A one-dimensional mixture of three Bose gases with contact repulsion

Spinless particles fill an infinite line, with ħ = 1, total density 1 and pair potentials λc δ(x − x′). We bound the ground-state energy per particle, E, at λ = 0.02, 0.2, 1 and 5.

Species | Density | Mass | c with A | c with B | c with C
A (boson) | 0.1 | 1 | 8 | 5 | 6
B (boson) | 0.2 | 1 | 5 | 4 | 1
C (boson) | 0.7 | 1 | 6 | 1 | 6

Bounds on E and e(γ) are rounded outwards (lower ones down, upper ones up). Gaps come from the printed numbers.

A Lieb–Liniger gas of density n, inverse mass μ and coupling g has the energy density μn³e(γ)/2, with γ = g/(μn). Here e rises from γ at weak coupling to π²/3, and is enclosed from its integral equation, at the unrounded γ. The lowest state of any symmetry is bosonic, so this is a lower bound for any set of species that share μ and g. Split H into such pieces, where the μ's of those that hold a species add to at most its 1/mass, and the g's of those that hold a pair to at most its λc. The pieces' energies add to a lower bound.

λ | Piece | n | μ | g | γ | e(γ) ≥ | Energy
0.02 | ABC | 1 | 0.18 | 0.02 | 0.111 | 0.09619 | 0.008657
0.02 | AB | 0.3 | 0.087 | 0.04 | 1.53 | 0.8754 | 0.001028
0.02 | AC | 0.8 | 0.729 | 0.1 | 0.171 | 0.1432 | 0.026725
0.02 | B | 0.2 | 0.733 | 0.02 | 0.136 | 0.1162 | 0.000341
So E ≥ 0.03675. Unused coupling: AB 0.04.
0.2 | ABC | 1 | 0.21 | 0.2 | 0.952 | 0.6156 | 0.06464
0.2 | AC | 0.8 | 0.79 | 1 | 1.58 | 0.8953 | 0.18107
0.2 | B | 0.2 | 0.79 | 0.6 | 3.80 | 1.541 | 0.00487
So E ≥ 0.2505. Unused coupling: AA 0.4, AB 0.8.
1 | ABC | 1 | 0.25 | 1 | 4.00 | 1.584 | 0.1980
1 | AC | 0.8 | 0.75 | 5 | 8.33 | 2.177 | 0.4180
1 | B | 0.2 | 0.75 | 3 | 20.0 | 2.724 | 0.0082
So E ≥ 0.624. Unused coupling: AA 2, AB 4.
5 | ABC | 1 | 0.55 | 5 | 9.09 | 2.242 | 0.617
5 | AC | 0.8 | 0.45 | 25 | 69.4 | 3.108 | 0.358
5 | B | 0.2 | 0.45 | 15 | 167 | 3.212 | 0.006
So E ≥ 0.98. Unused coupling: AA 10, AB 20.

From above, a group of species shares one Lieb–Liniger wavefunction, with μ averaged over its particles and g over its pairs. Groups that overlap are independent, and add the mean field λc n n′ for each two of their species. Separate domains divide the line; n is then the density inside one, and its energy is weighted by its share.

λ | Group | Domain (share) | n | μ | g | γ | e(γ) ≤ | Energy
0.02 | A | 1 (0.13) | 10/13 | 1 | 0.16 | 0.208 | 0.17055 | 0.005046
0.02 | B | 2 (0.87) | 20/87 | 1 | 0.08 | 0.348 | 0.26869 | 0.001420
0.02 | C | 2 (0.87) | 70/87 | 1 | 0.12 | 0.149 | 0.12615 | 0.028583
Mean field adds 0.003218, so E ≤ 0.03827.
0.2 | A | 1 (0.13) | 10/13 | 1 | 1.6 | 2.08 | 1.078 | 0.03189
0.2 | B | 2 (0.87) | 20/87 | 1 | 0.8 | 3.48 | 1.471 | 0.00777
0.2 | C | 2 (0.87) | 70/87 | 1 | 1.2 | 1.49 | 0.8588 | 0.19459
Mean field adds 0.03218, so E ≤ 0.2665.
1 | A | 1 (0.12) | 5/6 | 1 | 8 | 9.60 | 2.282 | 0.0792
1 | B | 2 (0.88) | 5/22 | 1 | 4 | 17.6 | 2.661 | 0.0137
1 | C | 2 (0.88) | 35/44 | 1 | 6 | 7.54 | 2.102 | 0.4655
Mean field adds 0.1591, so E ≤ 0.718.
5 | A | 1 (0.1) | 1 | 1 | 40 | 40.0 | 2.985 | 0.149
5 | BC | 2 (0.9) | 1 | 1 | 1690/81 | 20.9 | 2.745 | 1.235
So E ≤ 1.39.

Method | λ = 0.02 | λ = 0.2 | λ = 1 | λ = 5
E ≥, pieces of one species (0.09 s per λ) | 0.02622 | 0.1699 | 0.389 | 0.52
E ≥, pieces of up to two species (0.05 s) | 0.03573 | 0.2398 | 0.585 | 0.85
E ≥, pieces of up to three species (0.07 s) | 0.03675 | 0.2505 | 0.624 | 0.98
E ≤, all independent | 0.03943 | 0.3020 | 1.050 | 3.83
E ≤, one group | 0.03954 | 0.2947 | 0.841 | 1.39
E ≤, all apart | 0.04953 | 0.3529 | 0.934 | 1.44
E ≤, best grouping | 0.03827 | 0.2665 | 0.718 | 1.39
best gap/upper bound | 4.0% | 6.0% | 13% | 29%